A particle in a polyiamond of 35 triangles

·· ▼A ▲B ▼C ▲D ·· ▲E ·· ·· ·· ··
▼F ▲G ▼H ▲I ▼J ▲K ▼L ▲M ▼N ▲O ▼P
·· ▼Q ▲R ▼S ▲T ▼U ▲V ▼W ▲X ▼Y ··
·· ·· ▼Z ▲a ▼b ▲c ▼d ▲e ▼f ·· ··
·· ·· ·· ▼g ·· ▼h ·· ▼i ·· ·· ··

These equilateral triangles of side 1 are joined along their common edges. Bound the lowest eigenvalue λ₁ of the continuum −∇² with hard walls. Then enclose the next levels.

Bounds are rounded outwards (lower ones down, upper ones up), and the tabulated levels μ are rounded down. Gaps and ratios come from the printed bounds.

The area is 35√3/4, so Faber–Krahn gives λ₁ ≥ 1.198. Along the three lattice directions, chord lengths ℓ are at most (6, 5, 4) in K; (5, 5, 4) in T, U and V; (5, 4, 4) in b, c, d and e. Each chord costs at least π²/ℓ², |∇ψ|² is 2/3 of the three squared derivatives' sum, and no triangle, listed or not, has a smaller Σ1/ℓ² than the first, so λ₁ ≥ (2π²/3)(1/36 + 1/25 + 1/16) ≥ 0.8571.

Crouzeix–Raviart functions are linear on each triangle and match only at edge midpoints. Their lowest level μ obeys μu = 16u − 4s, where s sums u over the other edges of an edge's two triangles. By Collatz–Wielandt, the largest s/u for any positive u on the 42 inner edges bounds μ from below:

edge | u | s | s/u ≤
AB | 15 | 19 + 36 = 55 | 3.667
BC | 19 | 15 + 36 + 17 = 68 | 3.579
BH | 36 | 15 + 19 + 37 + 59 = 130 | 3.612
CD | 17 | 19 + 43 = 62 | 3.648
DJ | 43 | 17 + 68 + 73 = 158 | 3.675
EL | 33 | 68 + 53 = 121 | 3.667
FG | 17 | 37 + 24 = 61 | 3.589
GH | 37 | 36 + 17 + 24 + 59 = 136 | 3.676
GQ | 24 | 17 + 37 + 33 = 87 | 3.625
HI | 59 | 36 + 37 + 68 + 75 = 216 | 3.662
IJ | 68 | 43 + 59 + 75 + 73 = 250 | 3.677
IS | 75 | 59 + 68 + 62 + 85 = 274 | 3.654
JK | 73 | 43 + 68 + 68 + 89 = 268 | 3.672
KL | 68 | 33 + 73 + 89 + 53 = 248 | 3.648
KU | 89 | 73 + 68 + 94 + 91 = 326 | 3.663
LM | 53 | 33 + 68 + 35 + 59 = 195 | 3.680
MN | 35 | 53 + 59 + 16 = 128 | 3.658
MW | 59 | 53 + 35 + 76 + 52 = 216 | 3.662
NO | 16 | 35 + 9 + 14 = 58 | 3.625
OP | 9 | 16 + 14 = 30 | 3.334
OY | 14 | 16 + 9 + 26 = 51 | 3.643
QR | 33 | 24 + 62 + 34 = 120 | 3.637
RS | 62 | 75 + 33 + 34 + 85 = 227 | 3.662
RZ | 34 | 33 + 62 + 30 = 125 | 3.677
ST | 85 | 75 + 62 + 94 + 80 = 311 | 3.659
TU | 94 | 89 + 85 + 80 + 91 = 345 | 3.671
Tb | 80 | 85 + 94 + 53 + 62 = 294 | 3.675
UV | 91 | 89 + 94 + 76 + 76 = 335 | 3.682
VW | 76 | 59 + 91 + 76 + 52 = 278 | 3.658
Vd | 76 | 91 + 76 + 61 + 51 = 279 | 3.672
WX | 52 | 59 + 76 + 26 + 29 = 190 | 3.654
XY | 26 | 14 + 52 + 29 = 95 | 3.654
Xf | 29 | 52 + 26 + 28 = 106 | 3.656
Za | 30 | 34 + 53 + 23 = 110 | 3.667
ab | 53 | 80 + 30 + 23 + 62 = 195 | 3.680
ag | 23 | 30 + 53 = 83 | 3.609
bc | 62 | 80 + 53 + 61 + 34 = 228 | 3.678
cd | 61 | 76 + 62 + 34 + 51 = 223 | 3.656
ch | 34 | 62 + 61 = 123 | 3.618
de | 51 | 76 + 61 + 28 + 22 = 187 | 3.667
ef | 28 | 29 + 51 + 22 = 102 | 3.643
ei | 22 | 51 + 28 = 79 | 3.591

So μ ≥ 16 − 4×335/91 = 116/91, from UV. Liu's bound 1/λ₁ ≤ 1/μ + (0.1893h)² allows for what such functions miss on triangles of side h. With h = 1 it gives λ₁ ≥ 1.219. From above, take a continuous piecewise linear ψ with these values on the lattice with h = 1/2, where dots lie on the wall:

     ·   ·   ·   ·   ·       ·
       ·   2   4   4   ·   ·   ·
 ·   ·   ·   6   9   7   ·   4   ·   ·   ·   ·   ·
   ·   2   7  12  14  13  11   9   6   3   1   ·
     ·   5  11  16  19  18  16  12   8   3   ·
       ·   7  14  18  20  19  16  11   5   ·
         ·   7  13  16  17  15  11   6   ·
           ·   6   9  11  10   8   5   ·
             ·   3   ·   4   ·   3   ·
               ·   ·   ·   ·   ·   ·
                 ·       ·       ·

With Σψ² = 5926 and Σψψ′ = 15906 over neighbouring pairs, λ₁ ≤ 32(17778 − 15906)/(17778 + 15906) ≤ 1.779. On finer meshes, the same two methods give:

h | edges | μ | lower | upper | gap/upper | time
1/2 | 189 | 1.5074 | 1.487 | 1.770 | 16% | 20 ms
1/4 | 798 | 1.573 | 1.567 | 1.675 | 6.4% | 40 ms
1/8 | 3276 | 1.600 | 1.598 | 1.641 | 2.6% | 0.1 s
1/16 | 13272 | 1.611 | 1.610 | 1.629 | 1.2% | 2.1 s (also bounding λ₂ to λ₉)

The finest mesh also proves λ₂ ≥ ρ = 3.09. For a normalized trial state u of energy Λ < ρ and a field σ with div σ = −Λu, let η² = ∫|σ − ∇u|². Lehmann–Goerisch gives 1/λ₁ ≤ 1/Λ + ρη²/(Λ²(ρ − Λ)).

degree | triangles | η² | lower | upper Λ | gap/upper | time
2 | 140 | 0.033 | 1.575 | 1.643 | 4.1% | 30 ms
4 | 140 | 0.00864 | 1.606 | 1.625 | 1.2% | 30 ms
2 | 240, graded | 0.0043 | 1.6142 | 1.6233 | 0.56% | 30 ms
4 | 340, graded | 4.0×10⁻⁵ | 1.619442 | 1.619527 | 0.0052% | 80 ms

With λ₆ ≥ 8.24 and five trial states of degree 4, the matrix form of the same bound gives:

level | Liu, h = 1/16 | lower | upper | upper over λ₁'s
2 | 3.096 | 3.10462 | 3.10473 | 1.92
3 | 4.554 | 4.57927 | 4.57978 | 2.83
4 | 5.819 | 5.84581 | 5.84653 | 3.61
5 | 6.338 | 6.36106 | 6.36176 | 3.93